Bound states of a waveguide link with two leads

· · · · A · · ·
← B · · C · · ·
· D E · F · · ·
G H I J K L M ·
N O · P Q · R →
· · · S · · · ·

The lettered columns are 5, 4, 4, 3, 5, 3 and 5 wide, and the rows, from the top, 5, 3, 4, 4, 5 and 5 high. Each arrow continues its row or column to infinity. With hard walls, bound the eigenvalues λₙ of −∇² below the continuum.

Bounds are rounded outwards (lower ones down, upper ones up). Gaps and binding energies come from the printed numbers.

The leads are 3 and 5 wide, so the continuum's edge is π²/25 = 0.3947842. Hersch's method gives each shared border its own number p, and adds p∫ψ² over that border to the energy on one side and −p∫ψ² on the other, which changes nothing in total. Each piece then separates into intervals with these Robin coefficients at their ends (∞ at walls), and λ₁ is at least the lowest piece's level. The table gives each interval's two coefficients and its ground state, with rounded constants and coordinates measured within the piece, and adds up the exact levels, each rounded down.

piece | x ends: ground state | y ends: ground state | level ≥
A | (∞, ∞): sin(πx/5) | (−0.47, ∞): sinh(0.461(5−y)) | 0.394 − 0.213 = 0.181
B | (0.96, ∞): sin(0.639(4−x)) | (−0.53, ∞): sinh(0.471(3−y)) | 0.407 − 0.222 = 0.185
C | (∞, ∞): sin(πx/5) | (−0.47, 0.47): exp(−0.47y) | 0.394 − 0.221 = 0.173
D | (∞, 0.09): sin(0.443x) | (−0.21, 0.53): sinh(0.149(4−y) + 0.29) | 0.196 − 0.023 = 0.173
E | (−0.09, ∞): sin(0.325(4−x)) | (−0.15, ∞): sin(0.263(4−y)) | 0.105 + 0.069 = 0.174
F | (∞, ∞): sin(πx/5) | (−0.47, 0.47): exp(−0.47y) | 0.394 − 0.221 = 0.173
G | (∞, −0.18): sin(0.108x) | (0.02, ∞): sin(0.405(4−y)) | 0.011 + 0.164 = 0.175
H | (0.18, 0.21): cos(0.293x − 0.55) | (0.19, 0.21): cos(0.297y − 0.57) | 0.085 + 0.087 = 0.172
I | (−0.21, 0.19): cosh(0.215(4−x) + 1.4) | (∞, 0.15): sin(0.470y) | −0.047 + 0.220 = 0.173
J | (−0.19, −0.08): cosh(0.317(3−x) − 0.26) | (0.31, ∞): sin(0.526(4−y)) | −0.101 + 0.276 = 0.175
K | (0.08, 0.65): sin(0.286(5−x) + 0.41) | (0.07, 0.47): sin(0.305(4−y) + 0.58) | 0.081 + 0.093 = 0.174
L | (−0.65, 0.33): cosh(0.658(3−x) + 0.55) | (∞, ∞): sin(πy/4) | −0.434 + 0.616 = 0.182
M | (−0.33, ∞): sinh(0.298(5−x)) | (0.27, ∞): sin(0.514(4−y)) | −0.089 + 0.263 = 0.174
N | (∞, −0.03): sin(0.294x) | (∞, −0.02): sin(0.301y) | 0.086 + 0.090 = 0.176
O | (0.03, ∞): sin(0.411(4−x)) | (∞, −0.19): sin(0.0771y) | 0.168 + 0.005 = 0.173
P | (∞, −0.02): sin(0.511x) | (0.96, −0.31): sinh(0.293y + 0.32) | 0.260 − 0.086 = 0.174
Q | (0.02, ∞): sin(0.326(5−x)) | (∞, −0.07): sin(0.262y) | 0.106 + 0.068 = 0.174
R | (∞, 0.47): sin(0.471x) | (∞, −0.27): sinh(0.212y) | 0.221 − 0.046 = 0.175
S | (∞, ∞): sin(πx/3) | (∞, −0.96): sinh(0.960y) | 1.096 − 0.922 = 0.174

The lead at B, with p = −0.96, has π²/9 − 0.96² ≥ 0.175 and the lead at R, with p = −0.47, has π²/25 − 0.47² ≥ 0.173. So λ₁ ≥ 0.172.

Cutting off a lead 1.5 widths down with a Robin wall of coefficient κ leaves a tail that costs at least its threshold minus κ². So λₙ is at least the smaller of that and the cut region's n-th level, which finite elements bound by Lehmann–Goerisch. The same functions, with tails that decay at the rate κ, give upper bounds. Binding is the edge minus the upper bound.

n | widest lead's κ | lower | upper | binding/edge | gap/binding
1 | 0.4394 | 0.201614 | 0.201627 | 48.9% | 0.0067%
2 | 0.4132 | 0.223998 | 0.224003 | 43.3% | 0.0029%
3 | 0.3115 | 0.297667 | 0.297671 | 24.6% | 0.0041%
4 | 0.1703 | 0.365737 | 0.365752 | 7.35% | 0.052%

Neumann cuts at the arrows' tails (Robin ones in narrower leads) leave level 5 at or above 0.4172, so exactly four levels lie below the edge. The maps give the trial probabilities in percent (uncertified), with the sign of ψ, or ± where both signs matter.

n = 1, with under 1% in the leads:
 ·  ·  ·  · <1  ·  ·
 · <1  ·  · <1  ·  ·
 ·  8  5  · <1  ·  ·
14 31  8  1  1 <1 <1
16 14  ·  1  1  · <1
 ·  ·  · <1  ·  ·  ·

n = 2, with under 1% in the leads:
  ·   ·   ·   ·  <1   ·   ·
  ·  <1   ·   ·  <1   ·   ·
  ·  <1  <1   ·  +4   ·   ·
 −1  −1  +1 +11 +40  +1  <1
 −1  −1   · +10 +29   ·  <1
  ·   ·   ·  <1   ·   ·   ·

n = 3, with under 1% in the leads:
  ·   ·   ·   ·  <1   ·   ·
  ·  −1   ·   ·  <1   ·   ·
  · −17 −16   ·  <1   ·   ·
 +9 ±11 −16  <1  +1  <1  <1
+20  +9   ·  <1  <1   ·  <1
  ·   ·   ·  <1   ·   ·   ·

n = 4, with 29% in the leads:
  ·   ·   ·   ·  <1   ·   ·
  ·  <1   ·   ·  <1   ·   ·
  ·  <1  <1   ·  <1   ·   ·
 <1  <1  <1  <1  <1  +2 +19
 <1  <1   ·  <1  <1   · +50
  ·   ·   ·  <1   ·   ·   ·